Delsarte–Yudin bounds for 34 particles on a circle with the long-range repulsion −r³

N = 34 classical particles lie on the unit circle in ℝ², and r is the chord between two. The energy E sums −r³ over all 561 pairs, and E₀ is its minimum. Particles may coincide.

Bounds are rounded outwards (lower ones down, upper ones up) after allowing for numerical error, which can move even a round value. Gaps and the slack on the trial come from the printed bounds.

With t = x·y = 1 − r²/2, a pair has f(t) = −(2 − 2t)^(3/2). For a pair at the angle θ put P_k(t) = cos kθ. By the addition theorem, each structure factor S_k = 1 + (1/17) Σ_pairs P_k(t) is a sum of squares. For h = Σ c_k P_k,
E = 578 c₀ − 17 h(1) + Σ_pairs (f − h) + 17 Σ_(k≥1) c_k S_k,
so E₀ ≥ 578 c₀ − 17 h(1) if h ≤ f and c₁, c₂, … ≥ 0. Numerically f = −3.40 + 4.07 P₁ − 0.582 P₂ − 0.0647 P₃ − 0.0176 P₄ − 0.00678 P₅ − 0.00317 P₆ + … The negative P₂ term rules out h = f.

Linear programs find h, and interval arithmetic proves h ≤ f. The dual optimum (uncertified) gives a particle w partners at each contact point t, and its first negative S_k shows the least degree worth trying next.
degree | t (w) with w ≥ 0.01 | f(t) | lower bound | next S_k ≤ −0.002 (k ≤ 34) | seconds
1 | −1 (17), 1 (16) | −8, 0 | −2312.00001 | – | 0.03

The best of 300 descents puts the particles on 2 sites, to within r = 0.02: 2 sites holding 17. Pairs of sites lie at t = −1 (×1). Its S_k start 0, 34, 0, 34, 0, 34. Its verified energy gives −2312.00001 ≤ E₀ ≤ −2311.99999. Random positions average −1904.8, so the correlation energy (the amount that the upper bound saves) is 407.2. Relative to the correlation energy, the gap is under 0.0001% at degree 1.

A short certificate is exactly
h = −4.0001 + 4 P₁,
with h ≤ f proved on 17 subintervals. It has h(1) = −0.0001 against f(1) = 0, so E₀ ≥ −2312.0561. Its slack on the trial is 0.0561. From unrounded values, the S_k supply under 0.1% of that. The table shares out the rest, assigning the trial's pairs to the nearest local minimum of f − h.
t | P₁ | f | h | pairs | share of slack
−1 | −1 | −8.0000 | −8.0001 | 289 | 51.5%
1 | 1 | 0 | −0.0001 | 272 | 48.5%

The same h gives E₀ ≥ −2.00005N² + 0.00005N for every N.
N | lower | trial's sites × occupancy | upper
32 | −2048.0496 | 2×16 | −2047.9999
33 | −2178.06 | 1×17 + 1×16 | −2175.99
34 | −2312.0561 | 2×17 | −2311.99999
35 | −2450.06 | 1×18 + 1×17 | −2447.99
36 | −2592.0630 | 2×18 | −2591.9999

Must particles come close? If all pairs have r ≥ r₀, h ≤ f is only needed there, and degree 34 gives E ≥ −2311.676 for r₀ = 0.02. That exceeds the upper bound, so every ground state has a pair with r < 0.02.